Bound states of a network with six attractive vertices and two leads

The wires are BC, CD, EF, FG of length 1; AB, AJ, DE, GH, GI, IJ of length 2. Half-infinite leads start at H and I. A continuous ψ has the energy ∫ψ′² + Σαψ(vertex)², with α = −1 at A, G and J; α = −1/2 at E, F and I; α = 1 at B, D and H; α = 2 at C. Count the levels λ = −κ² below the continuum, and bound them.

Bounds on λ and κ are rounded outwards (lower ones down, upper ones up), and for the supersolution κ coth κℓ is rounded down and κ/sinh κℓ up. Percentages and factors come from the printed bounds, and are rounded up.

For given vertex values, named after the vertices, the least energy is approached with ψ linear on the wires and nearly constant on the leads:

5B²/2 + 4C² + 5D²/2 + E² + 3F²/2 + G² + 3H²/2 + I²/2 − AB − AJ − 2BC − 2CD − DE − 2EF − 2FG − GH − GI − IJ
= (3/2)(H − G/3)² + (5/2)(B − A/5 − 2C/5)² − (1/10)(A + 2C + 5J)² + 4(C − D/4 + J/4)² + (9/4)(D − 2E/9 + J/9)² + (8/9)(E − 9F/8 + J/16)² + (3/8)(F − 8G/3 + J/6)² − (11/6)(G + 3I/11 − J/11)² + (7/11)(I − 6J/7)² + (295/168)J².

With two negative squares, there are exactly two negative levels.

Cutting every wire at its midpoint lowers all levels, and forcing ψ = 0 at a vertex's neighbours raises the lowest. Either way, each attractive vertex is left at the centre of a star, whose κ solves one equation.

vertex | cut star | pinned star
A, J | κ[2 tanh(κ)] = 1, κ ≤ 0.772 | unbound: Σ1/ℓ = 1 ≥ 1
E | κ[tanh(κ/2) + tanh(κ)] = 1/2, κ ≤ 0.602 | unbound: Σ1/ℓ = 3/2 ≥ 1/2
F | κ[2 tanh(κ/2)] = 1/2, κ ≤ 0.723 | unbound: Σ1/ℓ = 2 ≥ 1/2
G | κ[tanh(κ/2) + 2 tanh(κ)] = 1, κ ≤ 0.67 | unbound: Σ1/ℓ = 2 ≥ 1
I | κ[1 + 2 tanh(κ)] = 1/2, κ ≤ 0.312 | unbound: Σ1/ℓ = 1 ≥ 1/2

So λ₁ ≥ −0.596. No pinned star binds, though the network does.

For given vertex values, the least energy plus κ²∫ψ² is a quadratic form. Its matrix Q has the diagonal α + κ×(leads) + Σκ coth κℓ and the off-diagonals −κ/sinh κℓ. At κ = 0.63, (κ coth κℓ, κ/sinh κℓ) is (1.128, 0.937) for ℓ = 1; (0.740, 0.389) for ℓ = 2. Rounded down and applied to (49, 8, 3, 3, 8, 10, 10, 2, 15, 52), Q gives

A: 0.480×49 − 0.389×(8 + 52) = 0.18
B: 2.868×8 − 0.389×49 − 0.937×3 = 1.072
C: 4.256×3 − 0.937×(8 + 3) = 2.461
D: 2.868×3 − 0.937×3 − 0.389×8 = 2.681
E: 1.368×8 − 0.389×3 − 0.937×10 = 0.407
F: 1.756×10 − 0.937×(8 + 10) = 0.694
G: 1.608×10 − 0.937×10 − 0.389×(2 + 15) = 0.097
H: 2.370×2 − 0.389×10 = 0.85
I: 1.610×15 − 0.389×(10 + 52) = 0.032
J: 0.480×52 − 0.389×(49 + 15) = 0.064

Such a positive vector with no negative row (a supersolution) makes Q positive semidefinite, so λ₁ ≥ −0.3969. In general Q has one negative pivot for each level below −κ². Take the pivots from A to J.

At κ = 0.626 they are 0.475, 2.54, 3.91, 2.64, 1.31, 1.08, 0.790, 2.17, 1.39, 0.00079, and at 0.625 the negative one is J's −0.0029, so −0.3919 ≤ λ₁ ≤ −0.3906.
At κ = 0.466 they are 0.274, 2.02, 3.68, 2.46, 1.13, 0.820, 0.211, 1.21, −0.317, 0.070, and at 0.465 the negative ones are I's −0.38 and J's −0.048, so −0.21716 ≤ λ₂ ≤ −0.21622.

Against those upper bounds, κ² of the deepest cut stars overstates the binding energies by at most 53% and a factor of 2.8, and the supersolution, with κ set just above the numerical ground state's, overstates the first by at most 1.7%.